Anharmonic zero-point energy of singlet HSnCl

In dimensionless normal coordinates q ∈ ℝ³, without rotational and Coriolis terms, model singlet HSnCl by H = Σωᵢ(pᵢ² + qᵢ²)/2 + V₃ + V₄ + 0.5Σqᵢ⁶, with pᵢ = −i∂ᵢ. In cm⁻¹, ω₁ = 1682 (Sn–H stretch), ω₂ = 585 (bend) and ω₃ = 335 (Sn–Cl stretch), and

V₃ = −166q₁³ − 24q₁²q₂ + 132q₁q₂² − 14(q₂³ + q₃³) − 15q₂²q₃,
V₄ = 22q₁⁴ − 65q₁²q₂² + 6.8q₂⁴ + q₂²q₃² + 0.84q₃⁴.

These are the leading terms, rounded, of a fit to B3LYP/def2-TZVPP gradients, and the sextic wall is added by hand. Bound the lowest eigenvalue E. All claims are about this model, not about experiment.

Bounds, including any figure marked "at least", are rounded outwards (lower ones down, upper ones up), and the threshold for t is rounded up. Widths and percentages come from the printed numbers.

The wall is needed. Without it, the potential along q = t(1, 1, 0) is 1133.5t² − 72t³ − 36.2t⁴, negative beyond t = 4.69, so a wave packet moved out there has arbitrarily low energy.

The harmonic ground state has energy 1301, plus ¾(22 + 6.8 + 0.84) + ¼(−65 + 1) = 6.23 from V₄ and 2.8125 from the wall. So E ≤ 1310.0425. At second order, V₃'s mean slopes lower this by 183²/3364 + 33²/1170 + 28.5²/670 = 12.10, and its three-quantum states by 5.93 (4.10 from q₁³). The result, 1292.01, is no bound.

For polynomials Wᵢ(q), ‖(∂ᵢ + Wᵢ)ψ‖² ≥ 0 says that pᵢ² ≥ ∂ᵢWᵢ − Wᵢ². So E ≥ L if the potential plus Σωᵢ(∂ᵢWᵢ − Wᵢ²)/2 − L is a sum of squares. A semidefinite program finds W and a Gram matrix of size 20, which are then made exact and checked. The slack is the distance from L to the best upper bound, 1292.78, relative to the 17.3 by which the harmonic state lies above that.

terms in Wᵢ | coefficients | L | slack | time
linear | 12 | 865.0 | 2470% | 100 ms
linear, and qᵢ², qᵢ³ | 18 | 1177.9 | 664% | 90 ms
any quadratic (without qᵢ³) | 30 | 1076.7 | 1250% | 100 ms
cubic in qᵢ and one other mode | 48 | 1290.3 | 14% | 100 ms
any cubic | 60 | 1290.4 | 14% | 200 ms

Ritz's method gives E ≤ 1298.24 with up to 2 quanta (10 states), 1292.85 with up to 4 quanta (35 states), 1292.79 with up to 6 quanta (84 states) and 1292.78 with up to 14 quanta (680 states).

The last certificate's largest terms are

W₁ ≈ 0.997q₁ − 0.097q₁² − 0.079 + 0.04q₂² − 0.021q₁q₂²
W₂ ≈ 0.994q₂ + 0.108q₁q₂ − 0.049q₁²q₂ − 0.04 − 0.023q₂²
W₃ ≈ 1.004q₃ − 0.058 − 0.041q₃² − 0.011q₂² + 0.006q₃³

To first order, −166q₁³ calls for 3·(−166)/5046 = −0.099 as the coefficient of q₁² in W₁; the optimum has −0.097. The dual program is a relaxation: it minimizes the energy over moments of q that obey just these inequalities. The next table gives the fall in L when one Wᵢ alone is kept linear, and uncertified moments for linear W / cubic W / the best Ritz state.

mode | loss | ⟨q⟩ | ⟨q²⟩ | ⟨q⁴⟩
1 (1682) | 210 | 0.0004 / 0.108 / 0.106 | 0.755 / 0.530 / 0.525 | 14.29 / 0.77 / 0.85
2 (585) | 8.3 | 0.151 / 0.059 / 0.058 | 0.987 / 0.510 / 0.508 | 21.63 / 0.80 / 0.77
3 (335) | 7.7 | 0.070 / 0.083 / 0.081 | 0.547 / 0.504 / 0.500 | 1.69 / 0.76 / 0.75

Of the first row's slack, the second row (one-mode terms) removes 73%, and the fourth (those and pairs of modes) 99.42%. For this model of singlet HSnCl, 1290.4 ≤ E ≤ 1292.78, a width of 0.18% of E. The harmonic value 1301 is too high by at least 8.2, and the second-order one is not excluded. With the wall raised from 0.5, the same methods give [1294.3, 1298.7] (width 4.4) at 1.5 and [1306, 1317] (width 11) at 5.

Gaps and ratios use the printed bounds unless stated. Intermediate decimals and uncertified values are each rounded from full precision, but the second-order result uses the printed terms. The final lower bound is the row 'any cubic', and needs its whole certificate, not just the terms printed.